Ground-state bootstrap of a ring of double wells

On the whole of ℝ⁴, with ħ = 1, H = 0.5p_x² + 0.25p_y² + 0.5p_z² + 0.5p_w² + V and
  V = −0.5(x² + y² + z² + w²) + 0.5(x⁴ + y⁴ + z⁴ + w⁴) + 0.25(xw + xy + yz + zw).
Bound the ground energy E₀ on both sides.

Bounds, including derived ones, are rounded outwards (lower ones down, upper ones up). Widths and growth factors come from the printed numbers.

Expanded, V = 0.5x⁴ + 0.5y⁴ + 0.5z⁴ + 0.5w⁴ − 0.5x² + 0.25xy + 0.25xw − 0.5y² + 0.25yz − 0.5z² + 0.25zw − 0.5w². The ground state is invariant under (x, y, z, w) → (−x, −y, −z, −w) and (x, z) → (z, x). The partial derivatives of V are
  V_x = 2x³ − x + 0.25y + 0.25w
  V_y = 2y³ + 0.25x − y + 0.25z
  V_z = 2z³ + 0.25y − z + 0.25w
  V_w = 2w³ + 0.25x + 0.25z − w
Stationarity, ⟨[H, O]⟩ = 0, gives
  O = xp_x: ⟨p_x²⟩ = 2⟨x⁴⟩ − ⟨x²⟩ + 0.25⟨xy⟩ + 0.25⟨xw⟩
  O = yp_y: ⟨p_y²⟩ = 4⟨y⁴⟩ + 0.5⟨xy⟩ − 2⟨y²⟩ + 0.5⟨yz⟩
  O = wp_w: ⟨p_w²⟩ = 2⟨w⁴⟩ + 0.25⟨xw⟩ + 0.25⟨zw⟩ − ⟨w²⟩
  O = 0.5xp_y − yp_x: −2⟨x³y⟩ + ⟨xy³⟩ + 0.125⟨x²⟩ + 0.5⟨xy⟩ + 0.125⟨xz⟩ − 0.25⟨y²⟩ − 0.25⟨yw⟩ = 0
  O = xp_w − wp_x: −2⟨x³w⟩ + 2⟨xw³⟩ + 0.25⟨x²⟩ + 0.25⟨xz⟩ − 0.25⟨yw⟩ − 0.25⟨w²⟩ = 0
  O = 2yp_z − zp_y: −2⟨y³z⟩ + 4⟨yz³⟩ − 0.25⟨xz⟩ + 0.5⟨y²⟩ − ⟨yz⟩ + 0.5⟨yw⟩ − 0.25⟨z²⟩ = 0
So E₀ = ⟨ε⟩, with ε = 1.5x⁴ + 1.5y⁴ + 1.5z⁴ + 1.5w⁴ − x² + 0.5xy + 0.5xw − y² + 0.5yz − z² + 0.5zw − w².

Every state has ⟨O†O⟩ ≥ 0, and the ground state also has ⟨O†[H, O]⟩ ≥ 0, as O cannot lower its energy. For O = ∂_x + W, with a polynomial W, these are ⟨P⟩ ≥ 0 and ⟨N⟩ ≥ 0, where
  P = xV_x + W² − W_x, N = ½V_xx − 2WV_x + 0.5W_x² + 0.25W_y² + 0.5W_z² + 0.5W_w², and likewise in the other variables, with their own ⟨p²⟩ from above as the first term of P.

From below:
  O = ∂_x + 0.8x + 0.2y + 0.2w: P₁ = 2x⁴ − 0.36x² + 0.57xy + 0.57xw + 0.04y² + 0.08yw + 0.04w² − 0.8
  O = ∂_y + 0.2x + 0.9y + 0.2z − 0.1w: P₂ = 4y⁴ + 0.04x² + 0.86xy + 0.08xz − 0.04xw − 1.19y² + 0.86yz − 0.18yw + 0.04z² − 0.04zw + 0.01w² − 0.9
  O = ∂_z + 0.2y + 0.8z + 0.2w: P₃ = 2z⁴ + 0.04y² + 0.57yz + 0.08yw − 0.36z² + 0.57zw + 0.04w² − 0.8
  O = ∂_w + 0.2x − 0.1y + 0.2z + 0.7w: P₄ = 2w⁴ + 0.04x² − 0.04xy + 0.08xz + 0.53xw + 0.01y² − 0.04yz − 0.14yw + 0.04z² + 0.53zw − 0.51w² − 0.7
  ε − 0.5P₁ − 0.25P₂ − 0.5P₃ − 0.5P₄ = 0.5x⁴ + 0.5y⁴ + 0.5z⁴ + 0.5w⁴ − 0.85x² + 0.02xy − 0.06xz − 0.04xw − 0.7475y² + 0.02yz + 0.035yw − 0.85z² − 0.04zw − 0.7875w² + 1.375
This is −0.15 plus a sum of squares, whose exact Gram matrix has size 11.
Hence E₀ ≥ −0.15.

From above:
  O = ∂_x + 2.2x + 0.1y + 0.1w: N₅ = −8.8x⁴ − 0.4x³y − 0.4x³w + 7.4x² − 0.9xy − 0.9xw − 0.05y² − 0.1yw − 0.05w² + 1.9275
  O = ∂_y + 0.1x + 2.8y + 0.1z: N₆ = −0.4xy³ − 11.2y⁴ − 0.4y³z − 0.05x² − 1.2xy − 0.1xz + 8.6y² − 1.2yz − 0.05z² + 1.47
  O = ∂_z + 0.1y + 2.2z + 0.1w: N₇ = −0.4yz³ − 8.8z⁴ − 0.4z³w − 0.05y² − 0.9yz − 0.1yw + 7.4z² − 0.9zw − 0.05w² + 1.9275
  O = ∂_w + 0.1x + 0.1z + 2.2w: N₈ = −0.4xw³ − 0.4zw³ − 8.8w⁴ − 0.05x² − 0.1xz − 0.9xw − 0.05z² − 0.9zw + 7.4w² + 1.93
  −ε − 0.2N₅ − 0.2N₆ − 0.2N₇ − 0.2N₈ = 0.26x⁴ + 0.08x³y + 0.08x³w + 0.08xy³ + 0.08xw³ + 0.74y⁴ + 0.08y³z + 0.08yz³ + 0.26z⁴ + 0.08z³w + 0.08zw³ + 0.26w⁴ − 0.46x² − 0.08xy + 0.04xz − 0.14xw − 0.7y² − 0.08yz + 0.04yw − 0.46z² − 0.14zw − 0.46w² − 1.451
This is −2.33 plus a sum of squares, whose exact Gram matrix has size 11.
Hence E₀ ≤ 2.33.

Give weight 1 to x, y, z and w and weight 2 to each momentum. Both conditions, for all O up to a total weight, and stationarity, for products of two such O, form a semidefinite program in the moments. Its least and greatest ⟨H⟩ bound E₀, and its duals are checked exactly. The width between the bounds is relative to the zero-point energy, E₀ − min V ≈ 2.26.

constraints | free moments | lower | upper | width | seconds
⟨V⟩ with position moments only | 29 | −1.1251 | none | — | 0.05
weight 2, without ⟨O†[H, O]⟩ ≥ 0 | 26 | 0.07 | none | — | 0.07
weight 2 (19 operators) | 26 | 0.07 | 2.14 | 0.92 | 0.1
weight 3 (55 operators) | 88 | 1.110 | 1.35 | 0.11 | 1
weight 4 (140 operators) | 228 | 1.13025 | 1.1392 | 0.0040 | 22

Trial states give E₀ ≤ 1.156 (Hartree product) and E₀ ≤ 1.13041 (15 oscillator states a variable). The bootstrap's upper bound passes the first at weight 4.

With constraints left out at weight 3, each bound's distance from the opposite end of the best interval, [1.13025, 1.13041], grows by the factor in brackets:

restriction | lower | upper
no O above weight 2 mixes variables | 1.107 (×1.1) | 1.38 (×1.1)
no O above weight 2 mixes three variables | 1.110 (×1.0) | 1.35 (×1.0)
⟨O†[H, O]⟩ ≥ 0 only to weight 2, stationarity kept | 0.07 (×52) | 2.14 (×4.6)
⟨O†O⟩ only to weight 2 | 0.07 (×52) | 2.14 (×4.6)
no O of weight 3 acts on w | 0.84 (×14) | 1.56 (×2.0)

The same constraints bound other means. The further columns are uncertified.

mean of | certified at weight 3 | a loose optimum at weight 2, without ⟨O†[H, O]⟩ ≥ 0 | Hartree product state
x² | [0.416, 0.510] | 0.82 | 0.45
y² | [0.34, 0.48] | 0.74 | 0.38
w² | [0.416, 0.509] | 0.81 | 0.45
xy | [−0.15, −0.008] | −0.28 | 0 within 10⁻⁴
zw | [−0.13, −0.009] | −0.26 | 0 within 10⁻⁴
yw | [−0.05, 0.12] | 0.20 | 0 within 10⁻⁴
x⁴ | [0.52, 0.63] | 0.67 | 0.52
p_x² | [0.590, 0.686] | 0.38 | 0.59

The covariance of x and y is in [−0.15, −0.008], so they are anticorrelated. O = −0.23x + y − 0.23z + 0.11w + 0.02x³ − 0.01x²y − 0.01yz² + 0.02z³ has zero mean, ⟨O[H, O]⟩ ≤ 0.2951 and ⟨O²⟩ ≥ 0.4103, so E₁ − E₀ ≤ 0.720 (diagonalization gives 0.585). The harmonic approximation min V + ½Σω, with min V ≈ −1.125 and ω ≈ 1.31, 1.78, 1.87, 1.97, gives 2.34, which is provably too high.